The low levels of LiH₄⁶⁺ as a centred trigonal pyramid

Nucleus 1 (charge 1) is at (0,0,0); nuclei 2–4 (charge 1) are at height z = 0, 2.5 from the z axis, at azimuths 0°, 120° and 240°; nucleus 5 (charge 3) is at (0,0,1.5). They are held fixed. An electron in ℝ³, at distances r₁, …, r₅ from them, has H = −½Δ − 1/r₁ − 1/r₂ − 1/r₃ − 1/r₄ − 3/r₅ in atomic units. Which levels lie below −1.805, and in what order?

Bounds are rounded outwards (lower ones down, upper ones up). Gaps come from the printed bounds, as does the estimate's percentage error, which is rounded down.

The point group C₃v makes the sites within {2–4} equivalent. Its 3 symmetry sectors are named here by a function that belongs to each, about the centroid, (s) being the invariant one and φ the azimuth; (x,y) is 2-fold. The second level of (s) is called 2(s). One s orbital on each of the 5 sites spans 3×(s) and (x,y), and the 15 p orbitals span 4×(s), 5×(x,y) and (sin 3φ).

Charge 3 alone has shells at −9/2, −9/8 and −1/2, and the others add −1.70 at its site. First-order perturbation theory within each shell is uncertified, and its states needn't resemble the true ones. Matched to each sector's levels by rank, it puts 1(s) near −6.195, 2(s) near −3.126, 1(x,y) near −2.657, 3(s) near −2.350, 2(x,y) near −1.807, 4(s) near −1.754, 5(s) near −1.633 and 3(x,y) near −1.632.

By Birman–Schwinger, the levels below −(1.9)²/2 are as many as the eigenvalues above 1.9 of Σ ZᵢPᵢₙ/n, where Zᵢ is site i's charge and Pᵢₙ projects on its shell n of Sturmians (hydrogen orbitals with exponent 1.9) in the inner product of −½Δ + 1.805. Past shell N, replacing 1/n by 0 can only lower that count, and by 1/(N+1) only raise it. The larger count is finite once 7/(N+1) < 1.9, from N = 3 on. Interval arithmetic gives these numbers of levels in each sector, and of states in all:
N | (s) | (x,y) | others | states | time
2 | ≥2 | ≥0 | ≥0 | ≥2 | 10 ms
3 | 2–11 | 1–8 | 0–1 | 4–28 | 30 ms
4 | 3–6 | 1–4 | 0 | 5–14 | 40 ms
6 | 5 | 2–3 | 0 | 9–11 | 70 ms
8 | 5 | 3 | 0 | 11 | 0.2 s
So exactly 11 states, not counting spin, lie below −1.805.

Moving the exponent from 1.9 until a count changes encloses each level E.
level | N=4 (0.3 s) | N=8 (1.1 s) | N=12 (10 s) | functions | last gap/(−E)
1(s) | [−7.33, −5.06] | [−6.44, −5.88] | [−6.29, −6.08] | 664 | 3%
2(s) | [−3.64, −2.87] | [−3.43, −3.31] | [−3.398, −3.360] | 664 | 1%
3(s) | [−2.83, −1.95] | [−2.54, −2.43] | [−2.504, −2.467] | 664 | 1%
4(s) | [−2.58, −1.59] | [−2.20, −2.02] | [−2.146, −2.080] | 664 | 3%
5(s) | [−2.37, −1.46] | [−2.071, −1.974] | [−2.053, −2.028] | 664 | 1%
1(x,y) | [−2.99, −2.27] | [−2.803, −2.763] | [−2.7942, −2.7851] | 1078 | 0.3%
2(x,y) | [−2.58, −1.60] | [−2.223, −2.143] | [−2.204, −2.184] | 1078 | 0.9%
3(x,y) | [−2.06, −1.43] | [−1.896, −1.872] | [−1.8911, −1.8874] | 1078 | 0.2%
Of 15 pairs of levels in different sectors, these columns order 5, 14 and 15. N = 12 proves 1(s) < 2(s) < 1(x,y) < 3(s) < 2(x,y) < 4(s) < 5(s) < 3(x,y).

The first excitation, to 2(s), costs between 2.68 and 2.93. Among the pairs of levels in different sectors that the first-order estimate orders, these bounds confirm 15 and reverse none. The estimate −1.633 for 5(s) is at least 19% too high.

With all lengths times 0.5, N = 12 gives 1(s) in [−7.988, −7.933], 2(s) in [−4.555, −4.528], 1(x,y) in [−4.0670, −4.0628], 3(s) in [−3.366, −3.350], 2(x,y) in [−2.6203, −2.6147], 4(s) in [−2.4536, −2.4495], 5(s) in [−2.323, −2.289] and 3(x,y) in [−2.3938, −2.3925]. So on the way 5(s) crosses 3(x,y).